Bounds on the charge dispersion of a superconducting island with Josephson energy −15 cos φ − cos 2φ

A superconducting island has H = 4(n − g)² + V in units of its charging energy e²/2C, with V = −15 cos φ − cos 2φ. The phase φ has period 2π, and n = −i d/dφ counts Cooper pairs, with no cut-off. The offset charge is g. V has a local minimum of −16.0 at φ = 0; a local maximum of 14.0 at φ = π. Bound the charge dispersion, Δ, which is the ground energy at g = ½ minus that at g = 0.

Bounds, including derived ones, are rounded outwards (lower ones down, upper ones up). Percentages and the relative width of Δ's interval come from the printed numbers.

Gauging g away makes ψ periodic at g = 0 and antiperiodic at g = ½. Let E₀ be the lowest periodic level, and E₊ and E₋ the lowest even and odd antiperiodic ones, so that Δ = min(E₊, E₋) − E₀. In z = cos φ, V = −2z² − 15z + 1. Each of these states has the sign of a known function G, so μₜ = ∫zᵗ Gψ dφ are moments of a positive measure (Handy and Bessis). Write (H − E)Gh = GR, with primes for d/dz. Then ∫GRψ = 0 for h = zᵗ is their recursion, and their Hankel minors are nonnegative.
For E₀, with G = 1 and μ₀ = 1:
  R = (4z² − 4)h″ + 4zh′ + (−2z² − 15z + 1 − E)h
  −2μₜ₊₂ − 15μₜ₊₁ + [(4t² + 1) − E]μₜ − 4t(t − 1)μₜ₋₂ = 0
  μ₂ = 0.5 − 0.5E − 7.5μ₁
  μ₃ = −3.75 + 3.75E + 58.75μ₁ − 0.5Eμ₁
  μ₄ = 28.375 − 32.625E + 0.25E² − 504.375μ₁ + 7.5Eμ₁
  μ₂ − μ₁² = 0.5 − 0.5E − 7.5μ₁ − μ₁² ≥ 0
For E₊, with G = cos(φ/2) and μ₀ = 1:
  R = (4z² − 4)h″ + (8z − 4)h′ + (−2z² − 15z + 2 − E)h
  −2μₜ₊₂ − 15μₜ₊₁ + [2(2t² + 2t + 1) − E]μₜ − 4tμₜ₋₁ − 4t(t − 1)μₜ₋₂ = 0
  μ₂ = 1 − 0.5E − 7.5μ₁
  μ₃ = −9.5 + 3.75E + 61.25μ₁ − 0.5Eμ₁
  μ₄ = 80.25 − 35.125E + 0.25E² − 560.875μ₁ + 7.5Eμ₁
  μ₂ − μ₁² = 1 − 0.5E − 7.5μ₁ − μ₁² ≥ 0
For E₋, with G = sin(φ/2) and μ₀ = 1:
  R = (4z² − 4)h″ + (8z + 4)h′ + (−2z² − 15z + 2 − E)h
  −2μₜ₊₂ − 15μₜ₊₁ + [2(2t² + 2t + 1) − E]μₜ + 4tμₜ₋₁ − 4t(t − 1)μₜ₋₂ = 0
  μ₂ = 1 − 0.5E − 7.5μ₁
  μ₃ = −5.5 + 3.75E + 61.25μ₁ − 0.5Eμ₁
  μ₄ = 50.25 − 35.125E + 0.25E² − 552.875μ₁ + 7.5Eμ₁
  μ₂ − μ₁² = 1 − 0.5E − 7.5μ₁ − μ₁² ≥ 0

An h with R > 0 contradicts this, and so excludes E. For G = 1 and E = −10.255,
  h = z⁶ + 30z⁵ + 120z⁴ + 420z³ + 1027z² + 1385.8z + 731.2
  h′ = 6z⁵ + 150z⁴ + 480z³ + 1260z² + 2054z + 1385.8
  h″ = 30z⁴ + 600z³ + 1440z² + 2520z + 2054
  R = −2z⁸ − 75z⁷ − 534.745z⁶ + 697.65z⁵ + 556.6z⁴ − 729.5z³ − 18.515z² + 92.379z + 13.656
R is positive for −1 < z < 1. As h > 0 too, the local energy E + R/h exceeds E, and E₀ > −10.255 (Barta).
For G = 1 and E = −10.247,
  h = −z⁶ − 50z⁵ − 200z⁴ − 700z³ − 1704z² − 2308z − 1208
  h′ = −6z⁵ − 250z⁴ − 800z³ − 2100z² − 3408z − 2308
  h″ = −30z⁴ − 1000z³ − 2400z² − 4200z − 3408
  R = 2z⁸ + 115z⁷ + 994.753z⁶ − 1162.35z⁵ − 1021.4z⁴ + 1103.1z³ + 207.112z² − 270.076z + 45.624
R is positive for −1 < z < 1, with minimum 2.0 at z ≈ 0.921. Here h < 0, so the local energy E + R/h is below E, and E₀ < −10.247.
For G = cos(φ/2) and E = −10.254,
  h = z⁶ + 100z⁵ + 500z⁴ + 2000z³ + 5760z² + 9800z + 6974
  h′ = 6z⁵ + 500z⁴ + 2000z³ + 6000z² + 11520z + 9800
  h″ = 30z⁴ + 2000z³ + 6000z² + 12000z + 11520
  R = −2z⁸ − 215z⁷ − 2319.746z⁶ + 1701.4z⁵ + 2487z⁴ − 1492z³ − 124.96z² − 200.8z + 179.396
R is positive for −1 < z < 1. Also h > 0, so E₊ > −10.254.
For G = cos(φ/2) and E = −10.246,
  h = −z⁶ − 100z⁵ − 500z⁴ − 2000z³ − 5750z² − 9810z − 6954
  h′ = −6z⁵ − 500z⁴ − 2000z³ − 6000z² − 11500z − 9810
  h″ = −30z⁴ − 2000z³ − 6000z² − 12000z − 11500
  R = 2z⁸ + 215z⁷ + 2319.754z⁶ − 1700.6z⁵ − 2503z⁴ + 1378z³ + 643.5z² − 303.26z + 81.316
R is positive for −1 < z < 1, with minimum 18 at z ≈ 0.859. Here h < 0, so the local energy E + R/h is below E, and E₊ < −10.246.
Together these prove only E₊ − E₀ < 0.009. The table has the best bounds found as more moments are used, each with an exactly checked h. Diagonalization guides the search for E.

moments up to | E₀ | E₊ | E₋ | Δ | seconds
z⁴ | [−11.4, −8.0] | [−10.8, −9.1] | [−2.9, 2.9] | ≤ 2.3 | 0.08
z⁶ | [−10.288, −10.210] | [−10.261, −10.233] | [0.20, 0.37] | ≤ 0.055 | 0.1
z⁸ | [−10.25156, −10.25085] | [−10.24982, −10.24962] | [0.2937, 0.2951] | [0.00103, 0.00194] | 0.1
z¹⁰ | [−10.2512084, −10.2512053] | [−10.24973159, −10.24973091] | [0.2945253, 0.2945304] | [0.00147371, 0.00147749] | 0.2
z¹² | [−10.25120684, −10.25120682] | [−10.24973129, −10.24973128] | [0.29452805, 0.29452807] | [0.00147553, 0.00147556] | 0.2

The last interval for Δ has a width of 2.0×10⁻⁵ times its midpoint. At g = ½ the ground state is even about φ = 0 in this gauge, and the first excitation energy lies in [10.54425933, 10.54425936].

The same method gives Δ as the capacitance is scaled, with V and the unit of energy kept. The factor 3 was not tried, as diagonalization gives too small a Δ there. The semiclassical estimate is 2ω exp(−S)/√(eπ), where ω is a well's harmonic quantum and S the action under the barrier at ω/2 above the minimum.

factor | Δ | ω | S | estimate | against the nearer bound
0.5 | [0.046610, 0.046636] | 17.44 | 5.256 | 0.0623 | 34% above
1 | [0.00147553, 0.00147556] | 12.33 | 8.448 | 0.00181 | 23% above
2 | [0.00001142269, 0.00001142298] | 8.718 | 13.021 | 1.32×10⁻⁵ | 16% above